Temple's bound by hand for the lowest Pᵉ level of charges −3, −1, +6 with masses 3, 2, 20

Particles 1, 2 and 3 have charges −3, −1, +6 and masses 3, 2, 20, and move in continuous space. With ħ = 1,
H = p₁²/6 + p₂²/4 + p₃²/40 − 18/r₁ − 6/r₂ + 3/r₁₂,
where r₁ and r₂ are measured from particle 3 and p₃ = −p₁ − p₂.
The Pᵉ sector has L = 1 and even parity. It has no s orbitals, so its continuum starts at E∞ = −105.65217391…, the 2p energy of the pair (1, 3), whose reduced mass is about 2.609. Enclose its lowest level E₁ with a single exponential, relative to the binding energy B = E∞ − E₁.

Bounds are rounded outwards (lower ones down, upper ones up). Gaps and the final percentages come from the printed numbers.

Removing the recoil. Particle 3's kinetic energy and a share of particle 1's attraction form a hydrogenic problem, with no s wave in this sector, so p₃²/40 − 2.35/r₁ ≥ −20 × 2.35²/8. That leaves an atom with a fixed centre:
H ≥ H′ = p₁²/6 + p₂²/4 − 15.65/r₁ − 6/r₂ + 3/r₁₂ − 13.80625

The next level. Removing the positive term 3/r₁₂ lowers the first levels to −114.65218… (2p2p), −109.65218… (2p3p), −107.90218… (2p4p) and −107.09218… (2p5p). On 2p2p, 2p3p and 2p4p, r₁₂ has the matrix D ≈ [0.4323990, −0.1437408, −0.05961611; −0.1437408, 1.048753, −0.3113300; −0.05961611, −0.3113300, 1.920678], and by Cauchy–Schwarz 1/r₁₂ is at least the operator that is D⁻¹ on them and 0 elsewhere (Bazley's projection). Adding 3D⁻¹ to their energies gives [−107.28073, 1.13275, 0.41242; 1.13275, −106.47297, 0.55049; 0.41242, 0.55049, −106.23820], with eigenvalues −108.0797, −106.6992 and −105.2131. 2p5p and the higher states stay put, so, rounding down, E₂ ≥ −107.093. With no level in between, (H − E₁)(H + 107.093) ≥ 0, which is Temple's E₁ ≥ ⟨H⟩ − σ²/(−107.093 − ⟨H⟩) for a state with ⟨H⟩ < −107.093 and variance σ².

An uncorrelated function. Take φ = A exp(−23.5r₁ − 2.2r₂), with wⱼ = xⱼ + iyⱼ, A = w₁z₂ − z₁w₂ and θᵢ the angle at particle i:
Hφ/φ ≈ −107.178917 + 1/(60r₁) − 3.58/r₂ + 3/r₁₂ − 2.585 cos θ₃.
Here ⟨1/r₁⟩ = 11.75, ⟨1/r₂⟩ = 1.1, ⟨1/r₁₂⟩ ≈ 1.090731 and ⟨cos θ₃⟩ = 0, so ⟨H⟩ ≈ −107.178917 + 0.195833 − 3.938000 + 3.272193 = −107.648891, which rounds up to −107.6488. Also ⟨1/r₁₂²⟩ ≈ 1.575093, ⟨1/r₁²⟩ = 2209/12, ⟨1/(r₁r₁₂)⟩ ≈ 12.85174, ⟨1/r₂²⟩ = 121/75, ⟨1/(r₂r₁₂)⟩ ≈ 1.580584, ⟨cos² θ₃⟩ = 0.2 and ⟨cos θ₃/r₁₂⟩ ≈ 0.03240680. The covariances of 1/r₁, 1/r₂, 1/r₁₂ and cos θ₃ are
[46.021, 0, 0.035651, 0; 0, 0.40333, 0.38078, 0; 0.035651, 0.38078, 0.38540, 0.032407; 0, 0, 0.032407, 0.20000].
Weighted by the coefficients in Hφ/φ, the diagonal gives 0.0128 + 5.1692 + 3.4686 + 1.3364 and the cross terms −8.6782, so σ² ≈ 1.309. Subtracting 1.309/0.5558 gives −110.004 ≤ E₁ ≤ −107.6488.

A correlated function. Take φ = A exp(−23.5r₁ − 2r₂ − 0.2r₁₂):
Hφ/φ ≈ −106.96458 + 1/(60r₁) − 3.8/r₂ + 10/(3r₁₂) − (47/30) cos θ₁ − 0.2 cos θ₂ − 2.35 cos θ₃.
Here ⟨1/r₁⟩ ≈ 11.7584, ⟨1/r₂⟩ ≈ 1.09916, ⟨1/r₁₂⟩ ≈ 1.09158, ⟨cos θ₁⟩ ≈ 0.0843898, ⟨cos θ₂⟩ ≈ 0.991580 and ⟨cos θ₃⟩ ≈ 0.00843898, so ⟨H⟩ ≈ −106.96458 + 0.19597 − 4.17681 + 3.63860 − 0.13221 − 0.19832 − 0.01983 = −107.65718, which rounds up to −107.657. The covariances of 1/r₁, 1/r₂, 1/r₁₂, cos θ₁, cos θ₂ and cos θ₃ are
[46.061, 0.0032409, 0.032409, −0.19665, 0.032409, −0.019665; 0.0032409, 0.40167, 0.38081, 0.032409, −0.0078749, −6.7021e-5; 0.032409, 0.38081, 0.38700, −6.4988e-4, −0.0076361, 0.032409; −0.19665, 0.032409, −6.4988e-4, 0.19905, −6.4988e-4, −0.19665; 0.032409, −0.0078749, −0.0076361, −6.4988e-4, 4.1323e-4, −6.7021e-4; −0.019665, −6.7021e-5, 0.032409, −0.19665, −6.7021e-4, 0.20011].
Weighted by the coefficients in Hφ/φ, the diagonal gives 0.0128 + 5.8001 + 4.3000 + 0.4886 + 0.00002 + 1.1051 and the cross terms −11.1995, so σ² ≈ 0.507. Subtracting 0.507/0.564 gives −108.556 ≤ E₁ ≤ −107.657.

For scale, a separate calculation with 111 Hylleraas terms gives −107.770994 ≤ E₁ ≤ −107.770970, whose upper end gives B ≈ 2.12. These are several choices of exp(−αr₁ − βr₂ + γr₁₂), some tuned on a coarse grid:
choice | α, β, γ | E₁ ≤ | σ² | E₁ ≥ | gap/B
hydrogenic | 23.4782…, 60/11, 0 | −106.023 | 20.0 | none, as ⟨H⟩ > −107.093 | –
tuned for ⟨H⟩ at γ = 0 | 23.5, 2.8, 0 | −107.75226 | 1.7356 | −110.385 | 1.2
tuned for Temple at γ = 0 | 23.5, 2.2, 0 | −107.6488 | 1.309 | −110.004 | 1.1
tuned for ⟨H⟩ | 23.5, 2.6, −0.25 | −107.764 | 0.648 | −108.730 | 0.46
tuned for Temple | 23.5, 2, −0.2 | −107.657 | 0.507 | −108.556 | 0.42
exact cusps | 23.4782…, 60/11, 1.8 | −106.705 | 78.9 | none, as ⟨H⟩ > −107.093 | –

One more term, ψ = (1 + t f) A exp(−23.5r₁ − 2r₂ − 0.2r₁₂), with t chosen for the lower bound:
f | t | E₁ ≤ | σ² | E₁ ≥ | gap/B
r₁₂² | −0.018 | −107.670 | 0.482 | −108.506 | 0.39
r₁r₂ cos θ₃ | 0.037 | −107.657 | 0.471 | −108.493 | 0.39
(r₁ − r₂)² | −0.0096 | −107.663 | 0.494 | −108.530 | 0.41
r₁r₂ | 0.022 | −107.656 | 0.4858 | −108.519 | 0.41
r₁ | 0.034 | −107.657 | 0.476 | −108.501 | 0.40
The table leaves out f = r₁₂, r₂, r₂² and (r₁₂ − r₂), each of which removes under 3% of the lower bound's error. For f = r₁r₂ cos θ₃, in Lehmann's form, E₁ ≥ −107.093 + ‖(H + 107.093)ψ‖²/⟨ψ|H + 107.093|ψ⟩ ≈ −107.093 − (0.8253 − 1.894t + 25.51t²)/(0.5642 + 0.02091t − 0.2994t²), which at t = 0.037 is at least −108.493.

Measured from −107.770970, that function's upper bound is 5.4% of B higher and its lower bound 34% lower, against 320% without repulsion. Bazley's small matrix itself gives E₁ ≥ −108.080, which is 15% lower, and so beats every Temple bound from these one- and two-term functions.